Ground-state bootstrap of coupled anharmonic modes

On the whole of ℝ³, with ħ = 1, H = ½(p_x² + p_y² + p_z²) + V and
  V = 0.25x⁴ − y² + y⁴ + 0.5z² + z⁴ + 0.5x³z − 0.5xyz − 0.5xyz².
Bound the ground energy E₀ on both sides.

Bounds, including derived ones, are rounded outwards (lower ones down, upper ones up). Widths, growth factors and percentages come from the printed numbers, and keep two significant digits.

The partial derivatives of V are
  V_x = x³ + 1.5x²z − 0.5yz² − 0.5yz
  V_y = −0.5xz² + 4y³ − 0.5xz − 2y
  V_z = 0.5x³ − xyz + 4z³ − 0.5xy + z
Stationarity, ⟨[H, O]⟩ = 0, gives
  O = xp_x: ⟨p_x²⟩ = ⟨x⁴⟩ + 1.5⟨x³z⟩ − 0.5⟨xyz²⟩ − 0.5⟨xyz⟩
  O = yp_y: ⟨p_y²⟩ = −0.5⟨xyz²⟩ + 4⟨y⁴⟩ − 0.5⟨xyz⟩ − 2⟨y²⟩
  O = zp_z: ⟨p_z²⟩ = 0.5⟨x³z⟩ − ⟨xyz²⟩ + 4⟨z⁴⟩ − 0.5⟨xyz⟩ + ⟨z²⟩
  O = p_x: ⟨x³⟩ + 1.5⟨x²z⟩ − 0.5⟨yz²⟩ − 0.5⟨yz⟩ = 0
  O = p_y: −0.5⟨xz²⟩ + 4⟨y³⟩ − 0.5⟨xz⟩ − 2⟨y⟩ = 0
So E₀ = ⟨ε⟩, with ε = 0.75x⁴ + 1.5x³z − 1.5xyz² + 3y⁴ + 3z⁴ − 1.25xyz − 2y² + z².

Every state has ⟨O†O⟩ ≥ 0, and the ground state also has ⟨O†[H, O]⟩ ≥ 0, as O cannot lower its energy. For O = ∂_x + W, with a polynomial W, these are ⟨P⟩ ≥ 0 and ⟨N⟩ ≥ 0, where
  P = xV_x + W² − W_x, N = ½V_xx − 2WV_x + 0.5|∇W|², and likewise in the other variables.

From below:
  O = ∂_x − 0.41 + 0.59x − 0.11y + 0.21z + 0.04x² − 0.06xy + 0.29xz + 0.34y² − 0.24yz + 0.44z²: P₁ = 1.0016x⁴ − 0.0048x³y + 1.5232x³z + 0.0308x²y² − 0.054x²yz + 0.1193x²z² − 0.0408xy³ + 0.226xy²z − 0.692xyz² + 0.2552xz³ + 0.1156y⁴ − 0.1632y³z + 0.3568y²z² − 0.2112yz³ + 0.1936z⁴ + 0.0472x³ − 0.0796x²y + 0.359x²z + 0.4144xy² − 0.8722xyz + 0.641xz² − 0.0748y³ + 0.1956y²z − 0.1976yz² + 0.1848z³ + 0.3153x² − 0.0806xy + 0.01xz − 0.2667y² + 0.1506yz − 0.3167z² − 0.5638x + 0.1502y − 0.4622z − 0.4219
  O = ∂_y − 0.13 − 0.12x + 0.76y + 0.02z + 0.06x² − 0.2xy − 0.15xz − 0.02y² + 0.26yz + 0.26z²: P₂ = 0.0036x⁴ − 0.024x³y − 0.018x³z + 0.0376x²y² + 0.0912x²yz + 0.0537x²z² + 0.008xy³ − 0.098xy²z − 0.682xyz² − 0.078xz³ + 4.0004y⁴ − 0.0104y³z + 0.0572y²z² + 0.1352yz³ + 0.0676z⁴ − 0.0144x³ + 0.1392x²y + 0.0384x²z − 0.2992xy² − 0.7984xyz − 0.0684xz² − 0.0304y³ + 0.3944y²z + 0.4056yz² + 0.0104z³ − 0.0012x² − 0.1304xy + 0.0342xz − 1.4172y² − 0.0372yz − 0.0672z² + 0.2312x − 0.1576y − 0.2652z − 0.7431
  O = ∂_z + 0.27 + 0.22x + 0.03y + 1.3z − 0.15x² − 0.12xy − 0.21xz − 0.23y² − 0.07yz − 0.01z²: P₃ = 0.0225x⁴ + 0.036x³y + 0.563x³z + 0.0834x²y² + 0.0714x²yz + 0.0471x²z² + 0.0552xy³ + 0.1134xy²z − 0.9682xyz² + 0.0042xz³ + 0.0529y⁴ + 0.0322y³z + 0.0095y²z² + 0.0014yz³ + 4.0001z⁴ − 0.066x³ − 0.0618x²y − 0.4824x²z − 0.1084xy² − 0.8554xyz − 0.5504xz² − 0.0138y³ − 0.6022y²z − 0.1826yz² − 0.026z³ − 0.0326x² − 0.0516xy + 0.4586xz − 0.1233y² + 0.0402yz + 2.6846z² + 0.3288x + 0.0862y + 0.722z − 1.2271
  ε − 0.5P₁ − 0.5P₂ − 0.5P₃ = 0.23615x⁴ − 0.0036x³y + 0.4659x³z − 0.0759x²y² − 0.0543x²yz − 0.11005x²z² − 0.0112xy³ − 0.1207xy²z − 0.3289xyz² − 0.0907xz³ + 0.91555y⁴ + 0.0707y³z − 0.21175y²z² + 0.0373yz³ + 0.86935z⁴ + 0.0166x³ + 0.0011x²y + 0.0425x²z − 0.0034xy² + 0.013xyz − 0.0111xz² + 0.0595y³ + 0.0061y²z − 0.0127yz² − 0.0846z³ − 0.14075x² + 0.1313xy − 0.2514xz − 1.0964y² − 0.0768yz − 0.15035z² + 0.0019x − 0.0394y + 0.0027z + 1.19605
This is 0.7 plus a sum of squares, whose exact Gram matrix has size 10.
Hence E₀ ≥ 0.7.

From above:
  O = ∂_x + 3.5x + 0.2y − 0.2z: N₄ = −7x⁴ − 0.4x³y − 10.1x³z − 0.6x²yz + 0.6x²z² + 3.5xyz² + 0.2y²z² − 0.2yz³ + 3.5xyz + 0.2y²z − 0.2yz² + 1.5x² + 1.5xz + 6.165
  O = ∂_y + 0.2x + 4.7y − 0.1z: N₅ = 0.2x²z² − 1.6xy³ + 4.7xyz² − 0.1xz³ − 37.6y⁴ + 0.8y³z + 0.2x²z + 4.7xyz − 0.1xz² + 0.8xy + 24.8y² − 0.4yz + 10.07
  O = ∂_z − 0.2x − 0.1y + 6z: N₆ = 0.2x⁴ + 0.1x³y − 6x³z − 0.4x²yz − 0.2xy²z + 12xyz² + 1.6xz³ + 0.8yz³ − 48z⁴ − 0.2x²y − 0.1xy² + 6xyz − 0.5xy + 0.4xz + 0.2yz − 6z² + 18.525
  −ε − 0.12N₄ − 0.084N₅ − 0.072N₆ − 0.14V_x − 0.01V_y + 0.1V_z = 0.0756x⁴ + 0.0408x³y + 0.144x³z + 0.1008x²yz − 0.0888x²z² + 0.1344xy³ + 0.0144xy²z − 0.1788xyz² − 0.1068xz³ + 0.1584y⁴ − 0.0672y³z − 0.024y²z² − 0.0336yz³ + 0.456z⁴ − 0.09x³ + 0.0144x²y − 0.2268x²z + 0.0072xy² − 0.0968xyz + 0.0134xz² − 0.04y³ − 0.024y²z + 0.094yz² + 0.4z³ − 0.18x² − 0.0812xy − 0.2038xz − 0.0832y² + 0.0892yz − 0.568z² + 0.02y + 0.1z − 2.91948
This is −4.7 plus a sum of squares, whose exact Gram matrix has size 10.
Hence E₀ ≤ 4.7.

Give weight 1 to x, y and z and weight 2 to each momentum. Both conditions, for all O up to a total weight, and stationarity, for products of two such O, form a semidefinite program in the moments. Its least and greatest ⟨H⟩ bound E₀, and its duals are checked exactly. The width between the bounds is relative to the zero-point energy, E₀ − min V ≈ 2.33.

constraints | free moments | lower | upper | width | seconds
⟨V⟩ with position moments only | 34 | −0.7914 | none | — | 0.03
weight 2, without ⟨O†[H, O]⟩ ≥ 0 | 28 | 0.74 | none | — | 0.04
weight 2 (13 operators) | 46 | 0.74 | 3.16 | 1.0 | 0.08
weight 3 (32 operators) | 134 | 1.521 | 1.69 | 0.073 | 1
weight 4 (71 operators) | 263 | 1.53434 | 1.5392 | 0.0021 | 23

Trial states give E₀ ≤ 1.563 (Hartree product) and E₀ ≤ 1.53450 (24 oscillator states a variable). The bootstrap's upper bound passes the first at weight 4.

With constraints left out at weight 3, each bound's distance from the opposite end of the best interval, [1.53434, 1.53450], grows by the factor in brackets:

restriction | lower | upper
momenta appear in no product | 1.510 (×1.8) | 2.94 (×9.0)
no O above weight 2 mixes variables | 1.38 (×11) | 1.87 (×2.2)
⟨O†O⟩ only without momenta | −0.19 (×130) | 2.59 (×6.8)
no O of weight 3 acts on z | 1.27 (×20) | 2.34 (×5.2)

The same constraints bound other means. The further columns are uncertified.

mean of | certified at weight 3 | a loose optimum at weight 2, without ⟨O†[H, O]⟩ ≥ 0 | Hartree product state
x | [−0.09, 0.04] | −0.027 | 0 within 10⁻⁴
y | [−0.13, 0.07] | −0.016 | 0 within 10⁻⁴
z | [−0.008, 0.038] | 0.023 | 0 within 10⁻⁴
x² | [0.47, 0.60] | 0.99 | 0.46
y² | [0.345, 0.444] | 0.71 | 0.38
z² | [0.257, 0.293] | 0.42 | 0.26
xy | [−0.01, 0.10] | 0.15 | 0 within 10⁻⁴
yz | [−0.038, 0.009] | −0.044 | 0 within 10⁻⁴
xz | [−0.109, −0.048] | −0.18 | 0 within 10⁻⁴

The covariance of x and y is in [−0.03, 0.11], which leaves its sign open. The variance of z is at least 0.255, so the dipole sum rule makes its polarizability at least 4 × 0.255² ≥ 0.260. A Gaussian with variances 0.44, 0.34 and 0.25 gives E₀ ≤ 1.6163, above the best upper bound by 3.5% of the zero-point energy.